Ground state of a quantum graph with one independent loop and three Dirichlet ends

The wires are AB, AC, AD, DE, DF, EN, FG, FH, FI, HJ, HK, JL, KM, KN, EO, JO, NO of length 1. On each, the Hamiltonian is −d²/dx². At an end marked O, ψ = 0. At the vertices A to N, ψ is continuous and its outgoing slopes add up to zero. Bound the lowest level λ₁.

Bounds are rounded outwards (lower ones down, upper ones up), and the tabulated energies are rounded up. Gaps come from the printed bounds.

The total length is 17, and cutting AB, AC, AD, FG, FI, JL or KM would isolate a part from O, so rearrangement onto an interval with one free end gives λ₁ ≥ π²/1156 ≥ 0.00853.

The torsion function w solves −w″ = 1. Its vertex values, named after the vertices, obey Σ(own − neighbour's)/ℓ = Σℓ/2, summed over a vertex's wires, of lengths ℓ:

6A − 2B − 2C − 2D = 3
−2A + 2B = 1
−2A + 2C = 1
−2A + 6D − 2E − 2F = 3
−2D + 6E − 2N = 3
−D + 4F − G − H − I = 2
−2F + 2G = 1
−2F + 6H − 2J − 2K = 3
−2F + 2I = 1
−2H + 6J − 2L = 3
−2H + 6K − 2M − 2N = 3
−2J + 2L = 1
−2K + 2M = 1
−2E − 2K + 6N = 3

So (A, B, C, D, E, F, G, H, I, J, K, L, M, N) = (1587, 1650, 1650, 1272, 691, 1349, 1412, 1048, 1412, 650, 956, 713, 1019, 612)/126.

wire | ℓ | w, with x from the first end | maximum | ∫w | ∫w²
AB | 1 | 529/42 + x − x²/2 | 275/21 at B | 181/14 | 167.170
AC | 1 | 529/42 + x − x²/2 | 275/21 at C | 181/14 | 167.170
AD | 1 | 529/42 − 2x − x²/2 | 529/42 at A | 80/7 | 131.134
DE | 1 | 212/21 − 37x/9 − x²/2 | 212/21 at D | 7.873 | 63.758
DF | 1 | 212/21 + 10x/9 − x²/2 | 10.71 at F | 10.484 | 109.949
EN | 1 | 691/126 − 8x/63 − x²/2 | 5.484 at E | 5.254 | 27.638
FG | 1 | 1349/126 + x − x²/2 | 11.21 at G | 11.040 | 121.897
FH | 1 | 1349/126 − 17x/9 − x²/2 | 10.71 at F | 403/42 | 92.546
FI | 1 | 1349/126 + x − x²/2 | 11.21 at I | 11.040 | 121.897
HJ | 1 | 524/63 − 335x/126 − x²/2 | 8.317 at H | 191/28 | 47.365
HK | 1 | 524/63 − 29x/126 − x²/2 | 8.317 at H | 225/28 | 64.619
JL | 1 | 325/63 + x − x²/2 | 5.659 at L | 5.492 | 30.185
KM | 1 | 478/63 + x − x²/2 | 8.087 at M | 7.921 | 62.759
KN | 1 | 478/63 − 281x/126 − x²/2 | 7.587 at K | 227/36 | 40.383
EO | 1 | 691/126 − 314x/63 − x²/2 | 5.484 at E | 2.825 | 10.491
JO | 1 | 325/63 − 587x/126 − x²/2 | 5.159 at J | 2.663 | 9.309
NO | 1 | 34/7 − 61x/14 − x²/2 | 34/7 at N | 2.512 | 8.277

For a positive function, the least value of −w″/w is a lower bound (Barta), so λ₁ ≥ 1/max w ≥ 0.07636. As a trial state, w gives λ₁ ≤ ∫w/∫w² ≈ 135.15/1276.5, at most 0.1059.

Grounding one more vertex (ψ = 0 there) gives a lowest level of at most λ₂. The new torsion function peaks at 6.448 for A, 47/6 for B, 47/6 for C, 85/18 for D, 320/37 for E, 6.184 for F, 9.070 for G, 255/29 for H, 9.070 for I, 525/46 for J, 41/4 for K, 12.32 for L, 11.57 for M and 32/3 for N. With D grounded it has A = 5/2, B = 3, C = 3, E = 23/18, F = 32/9, G = 73/18, H = 37/9, I = 73/18, J = 55/18, K = 38/9, L = 32/9, M = 85/18, N = 7/3 and peaks at M, so Barta gives λ₂ ≥ 0.211.

With more digits, the energy of w is 135.147/1276.55 ≈ 0.10587, and its variance is 17/1276.55 − 0.10587² ≈ 0.002109. Temple's bound is 0.10587 − 0.002109/(0.211 − 0.10587), so λ₁ ≥ 0.0858, above Barta's 0.07636. Each further step solves −v″ = w and replaces w by v. The table gives its energy and variance, and Temple's bound both with λ₂ ≥ 0.211 and with λ₂ ≥ 0.315, which an exact count of levels proves.

step | upper | variance | lower, with 0.211 | with 0.315 | smaller gap/upper | time so far
1 | 0.10587 | 0.002109 | 0.0858 | 0.0957 | 9.6% | <1 ms
2 | 0.102847 | 6.135×10⁻⁵ | 0.10227 | 0.10255 | 0.29% | 3 ms
3 | 0.102619 | 5.54×10⁻⁶ | 0.102567 | 0.102592 | 0.026% | 6 ms
4 | 0.10259602 | 5.7×10⁻⁷ | 0.1025907 | 0.1025933 | 0.0027% | 9 ms